Weighted clusters for the spin-1 bilinear-biquadratic model on the hexaboride net, J = (1, 1), b = −1

Spins 1 sit on the infinite hexaboride net (octahedra joined into a cubic array). Its 3D cell has six sites (A1 to A6), and A3(1,0,0) is A3 shifted by (1,0,0) cells. Each cell's 15 bonds form two symmetry classes:
class 1, J₁ = 1: A1–A2, A1–A4, A1–A5, A1–A6, A2–A3, A2–A4, A2–A6, A3–A4, A3–A5, A3–A6, A4–A5, A5–A6 (making octahedra)
class 2, J₂ = 1: A1–A3(1,0,0), A2–A5(0,−1,0), A4–A6(0,0,1) (making dimers)
H = Σ J [Sᵢ·Sⱼ + b (Sᵢ·Sⱼ)²] counts each bond once, with b = −1 and ħ = 1. Bound the ground-state energy per site, e.

Bounds are rounded outwards (lower ones down, upper ones up). Unless stated otherwise, gaps and percentages come from the printed numbers.

Let c₁, c₂ be the means of ⟨S·S⟩ over each class and q₁, q₂ those of ⟨(S·S)²⟩ over each class. Then e = 2c₁ + 0.5 c₂ − 2q₁ − 0.5 q₂. One bond has S·S = −2, −1, 1 at total spin 0, 1, 2, with levels −6, −2, 0. Term by term, e ≥ −(5/2) × 6 = −15.0000.

Any state bounds e from above. These repeat a unit along the given cell vectors, perhaps with commuting or disjoint gates on top, so that interval arithmetic can evaluate them on the infinite lattice.
optimized unit | repeated by | e ≤
twelve unentangled spins | (1,1,0) (1,0,1) (0,1,1) | −5.7272
four 6-site clusters | (1,0,1) (1,0,−1) (0,2,0) | −6.6666
two 6-site clusters joined by six 2-site gates | (1,1,0) (1,0,1) (0,1,1) | −6.7240

For Anderson's cluster bound, spread one cell's total couplings, 12 for c₁, 3 for c₂, −12 for q₁ and −3 for q₂, over the matching terms in a cluster, to make an operator W. Averaged over its symmetry copies, ⟨W⟩ = 6e in the ground state, so e ≥ λ/6 for its lowest eigenvalue λ. The weights can be tuned, and other terms added with weights that cancel over equivalent places, since neither changes that average. These are six of 31 clusters tried with tuned weights, each the best trade-off of bound and simplicity in its size range, except V, picked as a weaker contrast:
I, a class-1 triangle with one of its six neighbours: A1, A2, A6, A5(0,−1,0)
II, A1 with four of its five neighbours: A1, A3(1,0,0), A2, A4, A6
III, A1 with its five neighbours: A1, A3(1,0,0), A2, A4, A5, A6
IV, a class-1 square with two of its six neighbours and two further sites: A1, A2, A3, A5, A4, A6, A4(0,0,−1), A6(0,0,1)
V, a class-1 square with four of its six neighbours: A1, A2, A3, A5, A1(−1,0,0), A2(0,1,0), A3(1,0,0), A5(0,−1,0)
VI, a class-1 square with its six neighbours: A1, A2, A3, A5, A4, A6, A1(−1,0,0), A2(0,1,0), A3(1,0,0), A5(0,−1,0)

The table has certified lower bounds on e, with the number of free weights in brackets. The gap is from a row's best bound to the best trial state's energy, relative to 3.3907, that state's depth below the infinite-temperature energy −10/3.
cluster | sites | bonds by class | equal weights | tuned weights | added pair terms | added four-site terms | gap | seconds
I | 4 | 3+1 | −9.0597 | −8.3334 (2) | none free | none free | 47% | <0.1
II | 5 | 5+1 | −8.6354 | −7.7077 (4) | −7.6929 (6) | −7.6805 (7) | 28% | 0.2
III | 6 | 8+1 | −8.7785 | −7.3079 (2) | none free | none free | 17% | 0.4
IV | 8 | 12+2 | −7.8537 | −7.2380 (2) | −7.1780 (4) | −7.1552 (8) | 13% | 1
V | 8 | 4+4 | −9.6690 | none free | none free | none free | 87% | 0.1
VI | 10 | 12+4 | −7.2341 | −7.1530 (2) | −7.1175 (6) | not run | 12% | 6
On VI, tuned weights close 16% of the gap from −7.2341 and added pair terms 7.0%. The 6 sites of III beat the 8 of V by 2.3611.

Number the sites of VI from 1 to 10. Each row's terms share its weight evenly.
for | terms | equal weight | mean in a ground state of that W | tuned weight
c₁ | 1–2, 1–4, 2–3, 3–4 | 4 | −0.153 | 3
c₁ | 1–5, 1–6, 2–5, 2–6, 3–5, 3–6, 4–5, 4–6 | 8 | −0.654 | 9
c₂ | 1–9, 2–10, 3–7, 4–8 | 3 | −1.252 | 3
q₁ | 1–2, 1–4, 2–3, 3–4 | −4 | 1.797 | −7.2
q₁ | 1–5, 1–6, 2–5, 2–6, 3–5, 3–6, 4–5, 4–6 | −8 | 2.241 | −4.8
q₂ | 1–9, 2–10, 3–7, 4–8 | −3 | 2.897 | −3
Equal weights let c₁ be −0.654 on 1–5 but −0.153 on the equivalent 1–2. Tuning gives these two terms the weights 1.1 and 0.75, and both means become −0.495 in a mixture of the tuned W's lowest states. For total Sᶻ = 0, 1, 2, 3, 4, W's lowest levels are −42.9176, −42.9176, −42.9176, −41.9695, −41.7598, and no other sector goes below the least of them. With these rounded weights, interval Cholesky factorization proves W ≥ −42.9176, so e ≥ −7.1530.

That optimum still tells apart operators that the lattice makes equivalent. Added terms equalize the sets (a) and (b) in turn, each the best of up to four tried, using two of the four further free weights.
set | added terms | mean just before its turn | weight
(a) | S·S on 1–3, 2–4 | 0.391 | −1.2
(a) | S·S on 5–6 | 0.566 | 1.2
(b) | (S·S)² on 1–3, 2–4 | 1.423 | −1.2
(b) | (S·S)² on 5–6 | 1.576 | 1.2
The six earlier weights are now 2.8, 9.2, 3, −7.1, −4.9, −3. With this rounding, W ≥ −42.7420, so e ≥ −7.1237, a gain of 0.0293. With unrounded weights, the two steps bring 24% and 76% of the gain. The table's −7.1175 comes from a separate certificate, with all six free weights tuned to seven decimals.

The best lower bound is the table's entry for VI with added pair terms, whose certificate isn't printed. So −7.1175 ≤ e ≤ −6.7240, which is 0.9968 to 1.3903 below the unentangled state's −5.7272. Diagonalizing 12 sites with periods (1,1,0) (1,0,1) (0,1,1) gives an uncertified −7.1071.
uncertified mean | optimum of cluster VI | best trial state | difference × coefficient in e
c₁ | −0.5027 | −0.4688 | 0.0678
c₂ | −1.0753 | −0.4118 | 0.3318
q₁ | 2.1299 | 2.2912 | −0.3226
q₂ | 2.6293 | 1.9963 | 0.3165
The last column adds up to 0.3935, which is cluster VI's gap.

Retuning cluster IV, without added terms, at other values of b gives these bounds, beside its uncertified means:
b | e ≥ | c₁ | c₂ | q₁ | q₂
−1.75 | −11.5432 | −0.47 | −0.85 | 2.25 | 2.63
−1.5 | −10.0933 | −0.48 | −0.94 | 2.22 | 2.68
−1.25 | −8.6562 | −0.49 | −1.05 | 2.18 | 2.73
−0.75 | −5.8496 | −0.54 | −1.33 | 2.03 | 2.83
−0.5 | −4.5042 | −0.57 | −1.45 | 1.92 | 2.88
0 | −2.0264 | −0.65 | −1.45 | 1.62 | 2.60
Used as a trial state at another b, the original ground state has energy e + (2q₁ + 0.5 q₂)(b + 1), which can't be below that row's bound. Since e ≤ −6.7240, b = 0 gives 2q₁ + 0.5 q₂ ≥ (−2.0264 + 6.7240)/1 ≥ 4.697 and b = −1.75 gives 2q₁ + 0.5 q₂ ≤ (−11.5432 + 6.7240)/(−0.75) ≤ 6.426.